Exactly solvable pieces for the spin-3/2 Heisenberg model on the plaquette square lattice, J = (1, 3/4)

Spins 3/2 sit on the infinite plaquette square lattice. Its 2D cell has four sites (A1 to A4), and A2(0,−1) is A2 shifted by (0,−1) cells. Each cell's eight bonds form two symmetry classes:
class 1, J₁ = 1: A1–A2, A1–A4, A2–A3, A3–A4 (making squares)
class 2, J₂ = 3/4: A1–A2(0,−1), A1–A4(−1,0), A2–A3(−1,0), A3–A4(0,1) (making squares)
H = Σ J Sᵢ·Sⱼ counts each bond once, with ħ = 1. Bound the ground-state energy per site, e.

Decimal bounds are rounded outwards (lower ones down, upper ones up). Gaps and percentages come from the printed numbers.

Let cₖ be the mean of ⟨S·S⟩ over class k. The classes have 1 and 1 bonds per site, so e = c₁ + (3/4)c₂. An operator inequality on a small piece, averaged over its symmetry copies, constrains c₁ and c₂ in any state. Minimizing e under such constraints gives a lower bound. A piece's sites are numbered as listed, and a sum of spins shares its letter with its quantum number.

Single bonds allow −15/4 ≤ c₁, c₂ ≤ 9/4, so e ≥ −105/16, with the optimum c = (−15/4, −15/4).

Stars.
(a) On the three-arm star {A1, A2, A4, A2(0,−1)}, K = S₂+S₃+S₄ and T = S₁+K give S₁·K = (1/2)T(T+1) − (1/2)K(K+1) − 15/8, with minimum −33/4 at (K, T) = (9/2, 3) (next −27/4 at (7/2, 2), then −21/4 at (5/2, 1)). Its bonds 1–2, 1–3 (class 1) and 1–4 (class 2) give 2c₁ + c₂ ≥ −33/4, which the last optimum's −45/4 violates.
(b) On the four-arm star {A1, A2, A4, A2(0,−1), A4(−1,0)}, K = S₂+S₃+S₄+S₅ and T = S₁+K give S₁·K = (1/2)T(T+1) − (1/2)K(K+1) − 15/8, with minimum −21/2 at (K, T) = (6, 9/2) (next −9 at (5, 7/2), then −15/2 at (4, 5/2)). Its bonds 1–2, 1–3 (class 1) and 1–4, 1–5 (class 2) give 2c₁ + 2c₂ ≥ −21/2, which the last optimum's −15 violates.
By (a) and (b), e = (1/4)(2c₁ + c₂) + (1/4)(2c₁ + 2c₂) ≥ −33/16 − 21/8 = −75/16, now at c = (−3, −9/4).

Complete multipartite pieces.
(c) On the square {A1, A3, A2, A4} (opposite corners first), K = S₁+S₂, L = S₃+S₄ and T = K+L give K·L = (1/2)T(T+1) − (1/2)L(L+1) − (1/2)K(K+1), with minimum −12 at (K, L, T) = (3, 3, 0) (next −11 at (3, 3, 1)). Its four bonds of class 1 give 4c₁ ≥ −12, which the last optimum's −12 just meets.
They gain nothing, as c = (−3, −9/4) still satisfies all 3 inequalities kept for these pieces. The others are 2c₁ + 2c₂ ≥ −12, from equal weights on the square {A1, A3(−1,0), A2, A4(−1,0)} (opposite corners first); and 4c₂ ≥ −12, from equal weights on the square {A1, A3(−1,−1), A2(0,−1), A4(−1,0)} (opposite corners first).

Trial states give upper bounds.
Put A2 and A4 down and A1 and A3 up in every cell. Then 4 of 4 and 4 of 4 bonds are antiparallel, so c = (−9/4, −9/4) and e ≤ −63/16 = −3.9375.
On each antiparallel bond, with i up and j down, now apply exp(−2iθ SˣᵢSʸⱼ), and write s = sin θ, u = cos θ. These gates commute, and a partner of spin S shortens a site's mean spin by u^(2S). Summing 2S over a site's partners gives m = 12. With g = uᵐ⁻¹, a gated bond's ⟨S·S⟩ is multiplied by gᵢgⱼ + s(gᵢ + gⱼ):
  c₁ = −(9/4)u²² − (9/2)su¹¹
  c₂ = −(9/4)u²² − (9/2)su¹¹
At s = 0.09, c ≈ (−2.4447, −2.4447) and e ≤ −4.2782.
Or isolate the square {A1, A3, A2, A4}, repeated in every cell. Rotation-averaged ground states make all other bonds vanish. On {A1, A3, A2, A4}, the levels are those of (c). So e ≤ (−12)/4 = −3.

Each row keeps the pieces above it, except in the last column. Gaps run from the exact fractions above to the −4.2782 of the gated state, relative to its magnitude.
pieces added | inequalities kept for these pieces (the strongest for each left side) | e ≥ | gap | e ≥ from these and single bonds
single bonds | 4 | −6.5625 | 53% | −6.5625
stars | 5 | −4.6875 | 9.6% | −4.6875
complete multipartite pieces | 3 | −4.6875 | 9.6% | −5.2500
The last column also rests on:
  for complete multipartite pieces, e = (1/16)(4c₁) + (3/8)(2c₁ + 2c₂) ≥ −3/4 − 9/2 = −21/4
Of the inequalities kept in all rows together, three aren't printed above, as no bound in the table needs them.

So −4.6875 ≤ e ≤ −4.2782. The gated state leaves slack 0.9159 in (a) and 0.7212 in (b). Multiplied by 1/4 and 1/4, that is 56% and 44% of the gap of 0.4093. With e ≤ −4.2782, single bonds and the lettered inequalities force −3.000 ≤ c₁ ≤ −1.465; c₂ ≤ −1.704.

Varying J₂ alone also uses:
  c₁ + 2c₂ ≥ −33/4, from equal weights on the three-arm star {A1, A2, A2(0,−1), A4(−1,0)}
The bound is then a broken line:
J₂ | optimal c | e ≥
0 to 1 | (−3, −9/4) | −3 − (9/4)J₂
1 to 2 | (−9/4, −3) | −9/4 − 3J₂